The best order of 6 unequal screened charges in a linear harmonic trap

6 classical particles move on the x axis: 2 of kind A (charge q = 1, trap energy x²), 2 of kind B (charge q = 3, trap energy 1.5x²) and 2 of kind C (charge q = 4, trap energy 2x²). A pair at distance r adds qq′ exp(−r)/r. Find the order in the ground state, and enclose its energy E₀.

Bounds, including the cost of other orders, are rounded outwards (lower ones down, upper ones up), and the closest rival's energy down and its slack up. Percentages come from the printed bounds.

Clusters first. Write each trap energy as kx²/2. The k total 18, so Lagrange's identity bounds the trap energy below by Σ_pairs kk′r²/36, and each pair can be minimized alone.
pair | number | energy | best r | minimum
AA | 1 | (1/9)r² + exp(−r)/r | 1.389 | 0.3939
AB | 4 | (1/6)r² + 3 exp(−r)/r | 1.658 | 0.8029
AC | 4 | (2/9)r² + 4 exp(−r)/r | 1.658 | 1.0705
BB | 1 | (1/4)r² + 9 exp(−r)/r | 1.959 | 1.6072
BC | 4 | (1/3)r² + 12 exp(−r)/r | 1.959 | 2.1429
CC | 1 | (4/9)r² + 16 exp(−r)/r | 1.959 | 2.8572
So E₀ ≥ 20.92. The sum of a triple's three such pair energies has the minimum (certified as below) AAB 2.399 (×2), AAC 3.027 (×2), BAB 3.754 (×2), BAC 4.680 (×8), CAC 5.813 (×2), BCB 7.409 (×2), BCC 9.068 (×2). Each pair lies in 4 triples, and dividing the total by 4 gives E₀ ≥ 25.09. The 15 clusters of 4, divided by 6, give 28.82. The 6 clusters of 5, divided by 4, give 32.09.

In a fixed order each pair energy is convex in x′ − x, so it lies above its tangent at trial positions, a constant force qq′ e⁻ʳ(1 + r)/r². The particles then decouple. With G the net force on one from the others, minimizing kx²/2 − Gx gives E ≥ E_trial − Σ (kx − G)²/(2k) for that whole order. Take BCAACB at −2.16, −0.98, −0.22, 0.22, 0.98, 2.16. For each later particle, a row gives the distance, the pair energy and the force on that particle.
B₁ | 1.18, 3.125, 5.773 | 1.94, 0.222, 0.337 | 2.38, 0.117, 0.166 | 3.14, 0.165, 0.218 | 4.32, 0.028, 0.034
C₂ | 0.76, 2.461, 5.7 | 1.2, 1.004, 1.841 | 1.96, 1.15, 1.737 | 3.14, 0.165, 0.218
A₃ | 0.44, 1.464, 4.79 | 1.2, 1.004, 1.841 | 2.38, 0.117, 0.166
A₄ | 0.76, 2.461, 5.7 | 1.94, 0.222, 0.337
C₅ | 1.18, 3.125, 5.773
particle | G | kx | slack
B₁ | −6.528 | −6.48 | 0.000384
C₂ | −3.723 | −3.92 | 0.00485
A₃ | −0.76 | −0.44 | 0.0256
A₄ | 0.76 | 0.44 | 0.0256
C₅ | 3.723 | 3.92 | 0.00485
B₆ | 6.528 | 6.48 | 0.000384
The rows' pair energies sum to 3.657 + 4.78 + 2.585 + 2.683 + 3.125, and the trap adds 17.935. The minimum for BCAACB is therefore in [34.703, 34.766].

trial for BCAACB | lower | upper | gap/E₀
equal spacing 0.9 from −2.25, matched to the equilibrium | −11 | 40 | 147%
equilibrium rounded to 0.1 | 32.4 | 34.9 | 7.2%
equilibrium rounded to 0.01 | 34.703 | 34.766 | 0.18%
equilibrium rounded to 0.001 | 34.763670 | 34.763686 | 4.6×10⁻⁵%
Measured from the final upper bound, the cluster bounds leave 40%, 28%, 17% and 7.7%.

The closest rival, BACACB, taken at −2.12, −1.29, −0.52, 0.23, 1, 2.18, has the unbalanced forces −0.008, −0.001, −0.035, −0.03, 0.051, 0.043, so it can't go below its energy less its slack, 35.160 − 0.002 = 35.158. Certifying all 48 orders (up to reflection) at their equilibria, in interval arithmetic, took 0.08 s. The table has the lowest 14 and the highest two.
rank | order | spacings | E, at least
1 | BCAACB | 1.18, 0.75, 0.45, 0.75, 1.18 | 34.763683
2 | BACACB | 0.83, 0.77, 0.75, 0.77, 1.18 | 35.160
3 | BBAACC | 1.07, 0.68, 0.44, 0.74, 1.23 | 35.334
4 | BCAABC | 1.18, 0.75, 0.44, 0.67, 1.12 | 35.358
5 | BBACAC | 1.07, 0.70, 0.74, 0.76, 0.87 | 35.496
6 | BAACCB | 0.81, 0.47, 0.73, 1.12, 1.18 | 35.576
7 | BCABAC | 1.18, 0.76, 0.66, 0.67, 0.86 | 35.663
8 | BBCAAC | 1.07, 1.03, 0.73, 0.46, 0.85 | 35.687
9 | BACABC | 0.83, 0.77, 0.74, 0.68, 1.12 | 35.740
10 | BACCAB | 0.83, 0.77, 1.10, 0.77, 0.83 | 35.761
11 | BABACC | 0.82, 0.68, 0.67, 0.75, 1.22 | 35.85
12 | BCBAAC | 1.18, 1.01, 0.64, 0.46, 0.85 | 35.93
13 | CBAABC | 1.12, 0.66, 0.44, 0.66, 1.12 | 35.95
14 | BAACBC | 0.81, 0.47, 0.73, 1.02, 1.12 | 36.11
47 | ABCBCA | 0.77, 1.05, 0.99, 1.03, 0.87 | 39.11
48 | ACBBCA | 0.87, 1.02, 0.90, 1.02, 0.87 | 39.38
The first equilibrium's energy is at most 34.763684. So 34.763683 ≤ E₀ ≤ 34.763684, and the ground state is BCAACB. Any inequivalent order costs at least 0.39 more, about 1.1% of E₀.